A Delsarte–Yudin test of orthogonal simplices with 2, 2, 3 and 3 vertices as a ground state of exp(−2r)/r on S⁵

N = 10 classical particles lie on the unit sphere in ℝ⁶, and r is the chord between two. The energy E sums exp(−2r)/r over all 45 pairs, and E₀ is its minimum. The candidate is the vertices of regular simplices of 2, 2, 3 and 3 points, centred at 0 in mutually orthogonal subspaces.

Bounds are rounded outwards (lower ones down, upper ones up). Unlike other decimals, differences from a bound (also as percentages) use its printed value, and shares of the slack are rounded so that they add up.

The simplices contain 2 pairs with inner product −1 and 6 pairs with inner product −1/2, and the other 37 pairs are orthogonal.

Write exp(−2r)/r as f(t), with t = x·y = 1 − r²/2. The zonal polynomials of S⁵ are P₁ = t, P₂ = (6t² − 1)/5, P₃ = (8t³ − 3t)/5, P₄ = (80t⁴ − 48t² + 3)/35, … Decimals are calculated from unrounded values, and then rounded.
t | partners n (mean) | f | P₂ | P₃ | P₄
−1 | 2/5 | 0.00915782 | 1 | −1 | 1
−1/2 | 6/5 | 0.0180717 | 1/10 | 1/10 | −4/35
0 | 37/5 | 0.0417941 | −1/5 | 0 | 3/35
So E/N = ½ Σ n f = 0.167313. The candidate's structure factors S_k = 1 + Σ n P_k are S₁ = 0, S₂ = 1/25, S₃ = 18/25, S₄ = 332/175, so it's a 1-design. Any configuration's S_k are sums of squares, and for h = Σ c_k P_k,
2E/N = 10c₀ − h(1) + Σ n (f − h) + Σ_(k≥1) c_k S_k.
A bound needs h ≤ f and c₁, c₂, … ≥ 0.

Interpolating f at its own −1, −1/2, −1/2, 0, 0 gives Newton coefficients 0.00915782, 0.0178278, 0.0181271, 0.0229798, 0.0250387, and h = 0.0592565 + 0.107399 P₁ + 0.0920069 P₂ + 0.0456608 P₃ + 0.0109544 P₄. It proves E₀/N ≥ 0.13864, and misses the candidate by (c₂S₂ + c₃S₃ + c₄S₄)/2 ≈ 0.0287.

In an ideal 2-design, the 9 partners would have Σt = −1, Σt² = 2/3. Radau quadrature puts them at −1 and the root of 24t + 1, with weights 0.65, 8.35. The divided differences of f at −1, −1/24, −1/24 are
order 0: 0.00915782, 0.0386296, 0.0386296
order 1: 0.0307532, 0.072069
order 2: 0.0431121
Newton's products expand as
t + 1 = 1 + P₁
(t + 1)(t + 1/24) = 5/24 + (25/24) P₁ + (5/6) P₂
So h = 0.0488927 + 0.0756617 P₁ + 0.0359268 P₂. The slack f − h = (t + 1)(t + 1/24)² f⁽³⁾(ξ)/6 is nonnegative, like every derivative of f. Hence E₀/N ≥ (10c₀ − h(1))/2 ≈ (10 × 0.0488927 − 0.160481)/2, and
0.16422 ≤ E₀/N ≤ 0.16732.

These bounds differ by 0.00310, which is 1.9% of the upper bound. Of the slack, 66.4% comes from t = −1/2, 10.4% from t = 0 and 23.2% from S₂. The candidate is not a ground state: numerical descent reaches a verified E/N ≤ 0.167227, which is below the candidate's E/N by 8.6×10⁻⁵, or 2.8% of the gap. So 0.16422 ≤ E₀/N ≤ 0.167227.

Lower degrees give 0.153 (degree 1, contacts at −0.111).